Barta's bound for the XXZ model on a 10-site fragment of the simple cubic lattice

For 10 spins 1/2, H = Σ (SᵢˣSⱼˣ + SᵢʸSⱼʸ + 0.5 SᵢᶻSⱼᶻ) over 12 bonds: 1–2, 2–3, 2–5, 3–4, 3–6, 5–6, 5–7, 5–9, 6–8, 6–10, 7–8, 9–10. Bound the lowest energy E with total Sᶻ = 0, and the step from E to the lowest energy with Sᶻ = 1.

Bounds are rounded outwards (lower ones down, upper ones up) unless marked “about”, and the stars' minima are rounded down. Errors and the step's range come from the printed bounds.

Rotating the sublattice {1,3,5,8,10} by π about z (Marshall) makes every exchange element −1/2, so E ≥ min Hψ/ψ for any ψ > 0 on the 252 configurations with 5 spins down. If a counts antiparallel bonds, ψ = 1 has Hψ/ψ = 1.5 − 0.75a. As a is at most 12 and averages 12×2×5×5/(10×9) = 20/3, −7.5 ≤ E ≤ −3.500.

Take ψ = tᵃ with t = 1.22. Exchanging an antiparallel bond's spins adds −½t^(the change in a) to the diagonal energy. The worst configuration at each a:
a | configurations | down spins of the worst | Hψ/ψ
12 | 2 | {2,4,6,7,9} | −1.5 − ½(4t⁻² + 5t⁻⁴ + 2t⁻⁵ + t⁻⁶) ≥ −4.494
10 | 12 | {1,3,6,7,9} | −1 − ½(3 + 7t⁻²) ≥ −4.852
9 | 8 | {1,2,4,6,7} | −0.75 − ½(t⁻¹ + 5t⁻² + 2t⁻⁴ + t⁻⁵) ≥ −3.476
8 | 48 | {2,4,5,8,9} | −0.5 − ½(2t² + 5 + t⁻²) ≥ −4.825
7 | 68 | {1,2,3,8,9} | −0.25 − ½(t³ + t + 5) ≥ −4.268
6 | 52 | {2,4,5,7,9} | −½(t⁶ + 2t² + 3) ≥ −4.638
5 | 44 | {2,3,4,5,7} | 0.25 − ½(t³ + 4t²) ≥ −3.635
4 | 18 | {1,2,5,7,9} | 0.5 − ½(t⁶ + t⁴ + 2t²) ≥ −3.745
So E ≥ −4.852. Raising t worsens the row a = 8, and lowering it a = 10. Numerically, those values of a hold 38% and 27% of the true state's weight.

For comparison, a star of d bonds with Sᶻ = m has its lowest level at −Δ/4 − ½√((d+1)²/4 + (Δ² − 1)m²) if |m| ≤ (d − 1)/2, where Δ = 0.5 is the zz coupling. Its polarized states, at Δd/4, lie higher. H is the sum of the stars of 1, 2, 3 and 4 bonds around {1,3,5,8,10}, with the minima −0.125 − 2/4, −0.125 − ½√(1.5² − 0.75×0.5²), −0.125 − 4/4 and −0.125 − ½√(2.5² − 0.75×0.5²), so E ≥ −0.625 − 2×0.844 − 1.125 − 1.357 = −4.795.

The eigenvector certifies −4.23241 ≤ E ≤ −4.23240. Barta's and Rayleigh's bounds, each optimized, with parameters counted after symmetry and errors relative to that upper end:
  tᵃ (1 parameter): −4.834 (14%) and −4.032 (4.7%)
  a factor per bond (6 parameters): −4.489 (6.1%) and −4.187 (1.1%)
  + pairs at distance 2 (12 parameters): −4.344 (2.6%) and −4.207 (0.60%)
  + all pairs (14 parameters): −4.333 (2.4%) and −4.2257 (0.16%)
Rayleigh's best t is about 1.303, and at its unrounded value Barta's bound is about −5.7.

With 4 spins down, such functions give [−4.057, −3.929]. So by them alone the step lies between −4.057 + 4.2257 = 0.1687 and −3.929 + 4.333 = 0.404. That sector's eigenvector certifies [−3.93447, −3.93446], and the two eigenvectors narrow the difference to [0.29793, 0.29795].